A sum of squares for the Ising model in a tilted field on an infinite chain of period two

Each site has a spin ½ with Pauli matrices X, Y, Z, and a string is a product of these. H is the sum of h over all shifts of the site numbers by multiples of 2. Enclose the ground-state energy per cell, e₀, for
  (a) h = Z₁Z₂ + Z₂Z₃ − 5X₁ − 5X₂ − Z₁ − Z₂
  (b) h = Z₁Z₂ − 3Z₂Z₃ − 3X₁ − 5X₂ − Z₁ − Z₂
  (c) h = −Z₁Z₂ − Z₂Z₃ − X₁ − X₂ − Z₁ − Z₂

Bounds are rounded outwards (lower ones down, upper ones up). Unless stated otherwise, percentages come from the rounded numbers as printed.

(a) Giving each term its own lowest eigenvalue, e₀ ≥ −14. The aim is to write the energy as a constant plus squares A†A, whose means cannot be negative. H is unchanged by shifts. Average the ground state over them, and write ≃ between operators that then have equal means. In A†A, two strings with real coefficients leave a cross term only if they commute, and a relative factor i reverses that. Take
  A₁ = 5 + Z₁Z₂ + Z₂Z₃ − 5X₂ − Z₂
    A₁² = 53 + 10Z₁Z₂ + 10Z₂Z₃ − 50X₂ − 10Z₂ + 2Z₁Z₃ − 2Z₁ − 2Z₃ ≃ 53 + 10Z₁Z₂ + 10Z₂Z₃ − 50X₂ − 10Z₂ + 2Z₁Z₃ − 4Z₁
  A₂ = 9 − 9X₃ − 3Z₃ − Z₁Z₃
    A₂² = 172 − 162X₃ − 54Z₃ − 18Z₁Z₃ + 6Z₁ ≃ 172 − 162X₁ − 48Z₁ − 18Z₁Z₃
Let W = 8A₁² + A₂², and compare it with the energy term by term:
operator | coefficient in W | in 80h
Z₁Z₂ | 8·10 = 80 | 80
Z₂Z₃ | 8·10 = 80 | 80
X₁ | −162 | −400
X₂ | 8·(−50) = −400 | −400
Z₁ | 8·(−4) − 48 = −80 | −80
Z₂ | 8·(−10) = −80 | −80
Z₁Z₃ | 8·2 − 18 = −2 | 0
1 | 8·53 + 172 = 596 | 0
So 80h ≃ W − 596 − 238X₁ + 2Z₁Z₃. As ⟨W⟩ ≥ 0 and no string's mean exceeds 1 in size, e₀ ≥ (−596 − 238 − 2)/80 = −10.45.

For an upper bound, take the state (unnormalized, with Z = 1 on ↑), repeated every two sites:
  4|↑↑⟩ + 4|↑↓⟩ + 4|↓↑⟩ + 3|↓↓⟩ on sites 2 and 3, with ⟨X₂⟩ = ⟨X₃⟩ = 56/57, ⟨Z₂⟩ = ⟨Z₃⟩ = 7/57, ⟨Z₂Z₃⟩ = −7/57
A term's mean is the product of its parts' means in the blocks. This gives ⟨h⟩ = (7/57)·(7/57) − 7/57 − 5·(56/57) − 5·(56/57) − 7/57 − 7/57 ≤ −10.1779.

Hence −10.45 ≤ e₀ ≤ −10.1779, a gap of 2.7% of the trial energy's depth below the spectrum's mean (at 0). A ring of 12 sites gives −10.237 (uncertified). Of the unrounded lower bound's slack in that ring, in shares rounded to add up, the squares in turn hold 26%, 35%, and the leftover terms 39%.

(b) Term by term, e₀ ≥ −14. Average as before. Take
  A₁ = 6 − 5X₃ − 2Z₃ + iY₂ − 2iY₂Z₃ + Z₃Z₅
    A₁†A₁ = 71 − 60X₃ − 28Z₃ + 12Z₃Z₅ + 20Y₂Y₃ − 4Z₅ ≃ 71 − 60X₁ − 32Z₁ + 12Z₁Z₃ + 20Y₂Y₃
  A₂ = 6 + Z₁Z₂ − 3Z₂Z₃ − 5X₂ − Z₂ + iZ₂Y₃
    A₂†A₂ = 73 + 12Z₁Z₂ − 36Z₂Z₃ − 60X₂ − 12Z₂ − 6Z₁Z₃ − 2Z₁ + 6Z₃ − 6X₃ − 10Y₂Y₃ ≃ 73 + 12Z₁Z₂ − 36Z₂Z₃ − 60X₂ − 12Z₂ − 6Z₁Z₃ + 4Z₁ − 6X₁ − 10Y₂Y₃
Let W = A₁†A₁ + 2A₂†A₂:
operator | in W | in 24h
Z₁Z₂ | 2·12 = 24 | 24
Z₂Z₃ | 2·(−36) = −72 | −72
X₁ | −60 + 2·(−6) = −72 | −72
X₂ | 2·(−60) = −120 | −120
Z₁ | −32 + 2·4 = −24 | −24
Z₂ | 2·(−12) = −24 | −24
Z₁Z₃ | 12 + 2·(−6) = 0 | 0
Y₂Y₃ | 20 + 2·(−10) = 0 | 0
1 | 71 + 2·73 = 217 | 0
So 24h ≃ W − 217. As ⟨W⟩ ≥ 0, e₀ ≥ −217/24 ≥ −9.0417.

For an upper bound, take the state, repeated every two sites:
  2|↑↑⟩ + |↑↓⟩ + |↓↑⟩ + |↓↓⟩ on sites 2 and 3, with ⟨X₂⟩ = ⟨X₃⟩ = 6/7, ⟨Z₂⟩ = ⟨Z₃⟩ = ⟨Z₂Z₃⟩ = 3/7
This gives ⟨h⟩ = (3/7)·(3/7) − 3·(3/7) − 3·(6/7) − 5·(6/7) − 3/7 − 3/7 = −432/49 ≤ −8.8163.

Hence −9.0417 ≤ e₀ ≤ −8.8163, a gap of 2.6% of the trial energy's depth below the spectrum's mean (at 0). A ring of 12 sites gives −8.932. The squares hold 76%, 24%.

(c) Term by term, e₀ ≥ −6. Average as before. Take
  A₁ = 6 − 6Z₁Z₂ − 2X₂ + iY₃ + 2iY₁Z₂
    A₁†A₁ = 81 − 72Z₁Z₂ − 24X₂ − 24X₁ − 8Y₁Y₂ + 4Y₁Z₂Y₃
  A₂ = X₂ − X₃ + iY₂ − iY₃
    A₂†A₂ = 4 − 2X₂X₃ − 2Z₂ − 2Z₃ − 2Y₂Y₃ ≃ 4 − 2X₂X₃ − 2Z₂ − 2Z₁ − 2Y₂Y₃
  A₃ = 9 − 3Z₂Z₃ − X₂ − 3Z₂ − X₃ − 3Z₃ + iY₂ + iY₃ − iY₁Z₂
    A₃†A₃ = 113 − 36Z₂Z₃ − 24X₂ − 34Z₂ − 24X₃ − 34Z₃ + 2X₂X₃ + 2Y₁Y₂ + 2Y₂Y₃ − 2Y₁Z₂Y₃ ≃ 113 − 36Z₂Z₃ − 24X₂ − 34Z₂ − 24X₁ − 34Z₁ + 2X₂X₃ + 2Y₁Y₂ + 2Y₂Y₃ − 2Y₁Z₂Y₃
Let W = A₁†A₁ + 2A₂†A₂ + 2A₃†A₃:
operator | in W | in 72h
Z₁Z₂ | −72 | −72
Z₂Z₃ | 2·(−36) = −72 | −72
X₁ | −24 + 2·(−24) = −72 | −72
X₂ | −24 + 2·(−24) = −72 | −72
Z₁ | 2·(−2) + 2·(−34) = −72 | −72
Z₂ | 2·(−2) + 2·(−34) = −72 | −72
Y₁Y₂ | −8 + 2·2 = −4 | 0
Y₁Z₂Y₃ | 4 + 2·(−2) = 0 | 0
X₂X₃ | 2·(−2) + 2·2 = 0 | 0
Y₂Y₃ | 2·(−2) + 2·2 = 0 | 0
1 | 81 + 2·4 + 2·113 = 315 | 0
So 72h ≃ W − 315 + 4Y₁Y₂. Thus e₀ ≥ (−315 − 4)/72 = −319/72 ≥ −4.4306.

For an upper bound, take these blocks side by side, repeated every two sites:
  6|↑⟩ + |↓⟩ on site 1, with ⟨X₁⟩ = 12/37, ⟨Z₁⟩ = 35/37
  6|↑⟩ + |↓⟩ on site 2, with ⟨X₂⟩ = 12/37, ⟨Z₂⟩ = 35/37
This gives ⟨h⟩ = −(35/37)·(35/37) − (35/37)·(35/37) − 12/37 − 12/37 − 35/37 − 35/37 = −5928/1369 ≤ −4.3301.

Hence −4.4306 ≤ e₀ ≤ −4.3301, a gap of 2.3% of the trial energy's depth below the spectrum's mean (at 0). A ring of 12 sites gives −4.333. The squares hold 15%, under 1%, 29%, and the leftover terms 56%.